Weighted Anderson clusters for the spin-½ Heisenberg trimerized chain

Each cell n ∈ ℤ has spins aₙ, bₙ and cₙ of length ½ (ħ = 1), and

H = Σₙ [aₙ·bₙ + bₙ·cₙ − cₙ·aₙ₊₁].

Bound the ground-state energy per cell, e, by sharing each coupling among its copies in a finite cluster, equally and then optimally.

Gaps and percentage ranges come from the printed, rounded bounds, and the ranges are rounded outwards (lower ends down, upper ends up).

If the translates of K add up to H, then e is at least K's lowest level. All bounds are verified and rounded outwards. On the consecutive sites a₁, b₁, c₁, a₂ (written a₁…a₂), equal shares give

K = a₁·b₁ + b₁·c₁ − c₁·a₂.

For total spin 1, with a₁ + b₁ and a₁ + b₁ + c₁ of lengths (0, ½), (1, ½) or (1, 3/2), the matrix is [[−1, √3/4, 0], [√3/4, −1/6, −√2/3], [0, −√2/3, 11/12]]. The sectors of K begin at −0.75 for total spin 0 (2 multiplets), −1.202 for 1 (3) and 0.25 for 2 (1). The lowest is a root of 64λ³ + 16λ² − 84λ − 13. So e ≥ −1.202.

On a₁…b₂, equal shares give

K = (1/2) (a₁·b₁ + a₂·b₂) + b₁·c₁ − c₁·a₂.

The sectors of K begin at −1.2832 for total spin ½ (5 multiplets), −0.850 for 3/2 (4) and 0.25 for 5/2 (1). The lowest is a root of 256λ⁴ − 416λ² + 64λ + 73. So e ≥ −1.284.

The lowest multiplet has ⟨a₁·b₁⟩ = −0.29 and ⟨a₂·b₂⟩ = −0.69. To first order, moving part of a positive coupling to a copy with a higher mean raises the level. Optimizing and rounding gives

K = 0.9 a₁·b₁ + 0.1 a₂·b₂ + b₁·c₁ − c₁·a₂.

The sectors of K begin at −1.19903 for total spin ½, −1.122 for 3/2 and 0.25 for 5/2. So e ≥ −1.200.

Matrix-product states of bond dimension χ give e ≤ −1.141 (χ = 2) and −1.1548 (χ = 4 to 48). For 14 of the 31 clusters tried, picked by their results, the table has the lower bound with equal shares, that level's total spin, and the bound with optimized shares. A gap is the distance to −1.1548 as a fraction of |e| ≈ 1.1548.

cluster | spins | states | equal shares | total spin | gap | optimized | gap | time
a₁…a₂ | 4 | 16 | −1.202 | 1 | 4.1% | −1.202 | 4.1% | 0.01 s
c₁…a₃ | 5 | 32 | −1.186 | 3/2 | 2.7% | −1.186 | 2.7% | 0.01 s
a₁…c₂ | 6 | 64 | −1.185 | 1 | 2.6% | −1.172 | 1.5% | 0.01 s
a₁…a₃ | 7 | 128 | −1.178 | 3/2 | 2.0% | −1.170 | 1.3% | 0.04 s
c₁…a₄ | 8 | 256 | −1.175 | 2 | 1.7% | −1.169 | 1.2% | 0.1 s
a₁…c₃ | 9 | 512 | −1.172 | 3/2 | 1.5% | −1.1620 | 0.62% | 0.07 s
a₁…a₄ | 10 | 1024 | −1.171 | 2 | 1.4% | −1.1618 | 0.61% | 0.2 s
b₁…b₄ | 10 | 1024 | −1.279 | 1 | 11% | −1.167 | 1.1% | 0.2 s
c₁…c₄ | 10 | 1024 | −1.171 | 2 | 1.4% | −1.1618 | 0.61% | 0.2 s
a₁…b₄ | 11 | 2048 | −1.212 | 3/2 | 5.0% | −1.1616 | 0.59% | 0.4 s
b₁…c₄ | 11 | 2048 | −1.212 | 3/2 | 5.0% | −1.1616 | 0.59% | 0.4 s
a₁…c₄ | 12 | 4096 | −1.167 | 2 | 1.1% | −1.1589 | 0.36% | 0.6 s
a₁…a₅ | 13 | 8192 | −1.167 | 5/2 | 1.1% | −1.1589 | 0.36% | 2 s
b₁…c₅ | 14 | 16384 | −1.200 | 2 | 3.9% | −1.1588 | 0.35% | 7 s

So −1.1588 ≤ e ≤ −1.1548. The lower bound comes from the row b₁…c₅, by a separate certificate that is not printed. Optimized, a₁…c₃ already beats the −1.167 of twelve spins with equal shares. The cluster b₁…b₄, which cuts a₁·b₁ on the left and b₄·c₄ on the right, leaves an optimized gap of 0.0122, which is 1.7 times the 0.0070 of a₁…a₄, which cuts c₀·a₁ on the left and a₄·b₄ on the right. On b₁…c₄ optimizing gains 0.0504. With the rest kept equal, reweighting aₙ·bₙ and bₙ·cₙ alone recovers 91% of the unrounded gain; cₙ·aₙ₊₁ alone, 5% (separate gains need not add up).

On b₁…c₅, the rounded shares below, listed from left to right, prove e ≥ −1.1590. This cluster's −1.1588 in the table above uses the shares before rounding. At the optimum, some state of the lowest level gives all copies of a term one mean. The means are uncertified.

term | copies' means at equal shares | new shares | common mean at the optimum | trial state
aₙ·bₙ | −0.57, −0.54, −0.54, −0.50 | 0.12, 0.38, 0.38, 0.12 | −0.484 | −0.485
bₙ·cₙ | −0.70, −0.38, −0.42, −0.42, −0.49 | 0, 0.15, 0.4, 0.36, 0.09 | −0.485 | −0.485
cₙ·aₙ₊₁ | 0.15, 0.19, 0.19, 0.19 | −0.03, −0.28, −0.44, −0.25 | 0.190 | 0.186

The classical energy is −0.75, so fluctuations deepen it by 53.9 to 54.6%. Linear spin-wave theory gives −1.0933, above [−1.1588, −1.1548].

With coupling J on cₙ·aₙ₊₁, the cluster a₁…b₂ has these rounded best shares. The upper bounds use χ ≤ 16.

J | equal-share bound | shares of aₙ·bₙ | e ≥ | e ≤
−0.25 | −1.192 | 1, 0 | −1.045 | −1.031
−0.5 | −1.214 | 1, 0 | −1.095 | −1.068
−1.5 | −1.374 | 1, 0 | −1.316 | −1.252
−2 | −1.475 | 0.75, 0.25 | −1.428 | −1.356